Two-electron density-matrix bounds for LiCN, (8e, 11o)

The model geometry is linear, with these bond lengths in Å: C–N 1.17; Li–C 1.91. H is the Coulomb Hamiltonian of 8 electrons in the 11 natural orbitals of a ¹A₁ CASSCF/cc-pVTZ solution, with 4 inner orbitals (4 a₁) kept full. This finite model is defined by its integrals in double precision, and its lower bounds say nothing about the continuum.

Orbitals (C2v labels; main atomic weights; outer means beyond the valence shells):
1 (a₁): σ(C–N); C 2s 55%, N 2p 35%
2 (a₁): σ(C–N, Li–C); C 2p 56%, N 2p 29%
3 (b₁), 4 (b₂): π(C–N); N 2p 54%, C 2p 45%
5 (b₁), 6 (b₂): π*(C–N); C 2p 54%, N 2p 45%
7 (a₁): σ*(C–N); C 2s 29%, N 2p 21%, C 2p 19%
8 (a₁): σ*(Li–C); Li 2s 28%, Li 2p 22%, C 2p 15%, non-valence 29%
9 (b₁), 10 (b₂): outer π
11 (a₁): outer σ

The determinant Φ with occupations |22220000000⟩ lies at −99.8051 hartree. E is H's lowest singlet eigenvalue, in millihartree (mEh) from there, and −E will be called the correlation energy. How closely does each positivity condition bound E, and what does it forbid?

Energy bounds are rounded outwards (lower ones down, upper ones up). The gaps and percentages that follow come from the printed numbers, and are rounded down where marked ≥.

⟨H⟩ is linear in the one- and two-electron density matrices (the moments), so its minimum under conditions that every state obeys is a lower bound, here certified in interval arithmetic. The minimizing moments are called the optimum. With annihilators a, occupations n = a†a and their total N, ⟨B†B⟩ ≥ 0 for any linear combination B of monomials aa (D), a†a† (Q) or a†a (G). For aaa (T1) or a†aa (T2), the three-electron terms cancel in ⟨B†B + BB†⟩ ≥ 0. The moments are spin-invariant, and obey the sum rules ⟨X(N − 8)⟩ = ⟨XS_z⟩ = 0 for X = 1 or a†a. So the 8 electrons form 10 singlet and 18 triplet pairs, and the 14 holes 28 and 63. The 1,111 distinct moments fill blocks of these sizes.
operators | A₁ | A₂ | B₁ | B₂
D, Q, spin 0 | 27 | 9 | 15 | 15
D, Q, spin 1 | 16 | 9 | 15 | 15
G, spin 0 | 43 | 18 | 30 | 30
G, spin 1 | 43 | 18 | 30 | 30
T1, spin 1/2 | 130 | 90 | 110 | 110
T1, spin 3/2 | 40 | 45 | 40 | 40
T2, spin 1/2 | 395 | 270 | 333 | 333
T2, spin 3/2 | 170 | 135 | 150 | 150

H couples Φ by V = 240 mEh to a function with occupations |22111100000⟩ that lies Δ = 1180 above it, so those two alone reach about Δ/2 − √(V² + Δ²/4) = −47. Full CI (8,412 ¹A₁ functions) gives a state Ψ with the leading weights |22220000000⟩ 0.915, |22111100000⟩ 0.017, |22022000000⟩ 0.013, |22200200000⟩ 0.013, |21121010000⟩ 0.0032, |21210110000⟩ 0.0032 and occupations 1.978, 1.970, 1.937, 1.937, 0.060, 0.060, 0.020, 0.015, 0.008, 0.008, 0.007. Ψ proves E ≤ −177.708 and is numerically exact, so a lower bound's gap to that is its own slack. Among cheaper upper bounds, CISD (132 functions) gives −164.2, CISDT (740 functions) gives −165.6 and CISDTQ (2,580 functions) gives −177.24.

In the ladder, Pauli caps each spin orbital at one electron. An eigenvalue is the least value of a condition's mean square over B with coefficients of norm 1, and the last column has those below −10⁻⁵ of the next two conditions, at each optimum.
conditions | E ≥ | gap | gap over −E | seconds | eigenvalues
D | −4304 | 4126.292 | 2322% | 0.5 | Q −2.9, G −12
D+Pauli | −2960 | 2782.292 | 1566% | 0.4 | Q −1.0, G −5.0
DQ | −1335 | 1157.292 | 651% | 0.4 | G −1.8, T1 −0.34
DG | −214.1 | 36.392 | 20% | 0.7 | Q −0.049, T1 −0.048
DQG | −205.7 | 27.992 | 16% | 0.7 | T1 −0.012, T2 −0.017
DQG+T1 | −194.92 | 17.212 | 9.7% | 1.9 | T2 −0.0051
DQG+T2 | −178.885 | 1.177 | 0.66% | 22 | –
DQG+T1+T2 | −178.885 | 1.177 | 0.66% | 20 | –

D alone lets orbital 2 [σ(C–N, Li–C)] hold 3.76 electrons, and Pauli closes 33% of the D gap.

The D+Pauli optimum violates Q, for example on orbitals 1 [σ(C–N)] and 2 [σ(C–N, Li–C)]. Take B₁ = a†₁↑a†₁↓ and B₂ = a†₂↑a†₂↓.
rounded mean of | Ψ | D+Pauli
B₁†B₁ = (1−n₁↑)(1−n₁↓) = 1 − n₁↑ − n₁↓ + n₁↑n₁↓ | 0.004 | 0.879
B₂†B₂ = (1−n₂↑)(1−n₂↓) = 1 − n₂↑ − n₂↓ + n₂↑n₂↓ | 0.005 | 0.747
B₁†B₂ = a₁↓a₁↑a†₂↑a†₂↓ = a†₂↑a†₂↓a₁↓a₁↑ | 0.003 | −1.641
In the last column the cross term's size exceeds the Cauchy–Schwarz limit √(0.879×0.747) = 0.810. For B = B₁ + B₂, ⟨B†B⟩ = 0.879 + 0.747 − 2×1.641 = −1.656, against 0.015 in Ψ. In all, Q closes 58% of the D+Pauli gap. Imposing this 2×2 block alone gives E ≥ −2867, or 5.7% of the gain from Q. All of Q on these 2 orbitals gives E ≥ −2613, or 21% of that gain.

The DQ optimum violates G, for example on orbitals 1 [σ(C–N)] and 2 [σ(C–N, Li–C)]. For B = a†₁↑a₂↑, B†B = (1−n₁↑)n₂↑ = n₂↑ − n₁↑n₂↑ has the mean 0.010 in Ψ, but −0.098 in that optimum. In all, G closes 98% of the DQ gap. Imposing this inequality alone gives E ≥ −1328, or 0.6% of the gain from G. All of G on these 2 orbitals gives E ≥ −1325, or 0.9% of that gain.

The DG optimum violates Q, for example on orbitals 3 [π(C–N)] and 5 [π*(C–N)]. Take B₁ = a†₅↑a†₅↓ and B₂ = a†₃↑a†₃↓.
rounded mean of | Ψ | DG
B₁†B₁ = (1−n₅↑)(1−n₅↓) = 1 − n₅↑ − n₅↓ + n₅↑n₅↓ | 0.957 | 0.955
B₂†B₂ = (1−n₃↑)(1−n₃↓) = 1 − n₃↑ − n₃↓ + n₃↑n₃↓ | 0.016 | 0.015
B₁†B₂ = a₅↓a₅↑a†₃↑a†₃↓ = a†₃↑a†₃↓a₅↓a₅↑ | −0.118 | −0.137
In the last column the cross term's size exceeds the Cauchy–Schwarz limit √(0.955×0.015) = 0.120. For B = B₁ + 6B₂, ⟨B†B⟩ = 0.955 + 36×0.015 − 12×0.137 = −0.149, against 0.117 in Ψ. In all, Q closes 23% of the DG gap. Imposing this 2×2 block alone gains next to nothing. All of Q on these 2 orbitals gains next to nothing.

The DQG optimum violates T1, for example on orbitals 1 [σ(C–N)], 3 [π(C–N)] and 5 [π*(C–N)]. Take B₁ = a₅↑a₁↓a₁↑ and B₂ = a₅↑a₃↓a₃↑ (braces are anticommutators).
rounded mean of | Ψ | DQG
{B₁†, B₁} = n₁↑n₁↓n₅↑ + (1−n₁↑)(1−n₁↓)(1−n₅↑) = 1 − n₁↑ − n₁↓ − n₅↑ + n₁↑n₁↓ + n₁↑n₅↑ + n₁↓n₅↑ | 0.0291 | 0.0276
{B₂†, B₂} = n₃↑n₃↓n₅↑ + (1−n₃↑)(1−n₃↓)(1−n₅↑) | 0.0033 | −0.0006
{B₁†, B₂} = [n₅↑ + (1−n₅↑)]a†₁↑a†₁↓a₃↓a₃↑ = a†₁↑a†₁↓a₃↓a₃↑ | 0.0048 | 0.0088
The last column's −0.0006 for B₂ is already impossible, and the cross term makes it worse. For B = B₁ − 2B₂, ⟨B†B + BB†⟩ = 0.0276 − 4×0.0006 − 4×0.0088 = −0.0100, against 0.0231 in Ψ. In all, T1 closes 39% of the DQG gap. Imposing this 2×2 block alone gains next to nothing. All of T1 on these 3 orbitals gains next to nothing.

The DQG optimum violates T2, for example on orbitals 1 [σ(C–N)], 3, 4 [π(C–N)] and 5, 6 [π*(C–N)]. Take B₁ = a†₁↓a₆↑a₅↑ and B₂ = a†₁↓a₄↑a₃↑.
rounded mean of | Ψ | DQG
{B₁†, B₁} = (1−n₁↓)n₅↑n₆↑ + n₁↓(1−n₅↑)(1−n₆↑) = n₁↓ − n₁↓n₅↑ − n₁↓n₆↑ + n₅↑n₆↑ | 0.9379 | 0.9430
{B₂†, B₂} = (1−n₁↓)n₃↑n₄↑ + n₁↓(1−n₃↑)(1−n₄↑) | 0.0113 | −0.0002
{B₁†, B₂} = [(1−n₁↓) + n₁↓]a†₅↑a†₆↑a₄↑a₃↑ = a†₅↑a†₆↑a₄↑a₃↑ | 0.0490 | 0.0538
The last column's −0.0002 for B₂ is already impossible, and the cross term makes it worse. For B = B₁ − 11B₂, ⟨B†B + BB†⟩ = 0.9430 − 121×0.0002 − 22×0.0538 = −0.2648, against 1.2272 in Ψ. In all, T2 closes 96% of the DQG gap. Imposing this 2×2 block alone gains next to nothing. All of T2 on these 5 orbitals gives E ≥ −204.6, or 4.1% of the gain from T2.

The DQG+T1 optimum violates T2, for example on orbitals 3 [π(C–N)] and 9 [outer π]. For B = a†₉↓a₉↑a₃↑, {B†, B} = n₃↑n₉↑(1−n₉↓) + (1−n₃↑)(1−n₉↑)n₉↓ = n₉↓ + n₃↑n₉↑ − n₃↑n₉↓ − n₉↑n₉↓ has the mean 0.0005 in Ψ, but −0.0006 in that optimum. In all, T2 closes 93% of the DQG+T1 gap. Imposing this inequality alone gives E ≥ −194.89, or 0.2% of the gain from T2. All of T2 on these 2 orbitals gives E ≥ −194.88, or 0.2% of that gain.

The optima's moments, here and above, are uncertified. In this selection, n with no arrow counts both spins, and S is an orbital's spin.
rounded mean of | Ψ | DQG+T1+T2 | DQG+T1 | DQG | DQ
n₁ | 1.978 | 1.977 | 1.972 | 1.967 | 1.652
n₂ | 1.970 | 1.970 | 1.967 | 1.966 | 1.623
n₃, n₄ | 1.937 | 1.936 | 1.927 | 1.924 | 1.623
n₅, n₆ | 0.060 | 0.062 | 0.070 | 0.070 | 0.342
n₇ | 0.020 | 0.020 | 0.022 | 0.025 | 0.256
n₈ | 0.015 | 0.015 | 0.019 | 0.021 | 0.249
n₉, n₁₀ | 0.008 | 0.008 | 0.010 | 0.012 | 0.096
n₁₁ | 0.007 | 0.007 | 0.009 | 0.009 | 0.100
a†₅↑a†₅↓a₃↓a₃↑ | −0.118 | −0.119 | −0.124 | −0.127 | −0.403
a†₈↑a†₈↓a₂↓a₂↑ | −0.039 | −0.040 | −0.042 | −0.048 | −0.148
a†₇↑a†₇↓a₂↓a₂↑ | −0.035 | −0.035 | −0.040 | −0.045 | −0.122
S₃·S₅ | −0.015 | −0.015 | −0.015 | −0.014 | −0.006
S₃·S₄ | −0.006 | −0.007 | −0.009 | −0.011 | 0.045

So −178.885 ≤ E ≤ −177.708. CISD provably holds at least 164.2/205.7 ≥ 79.8% of the correlation energy by DQG, and 164.2/178.885 ≥ 91.7% by DQG+T1+T2.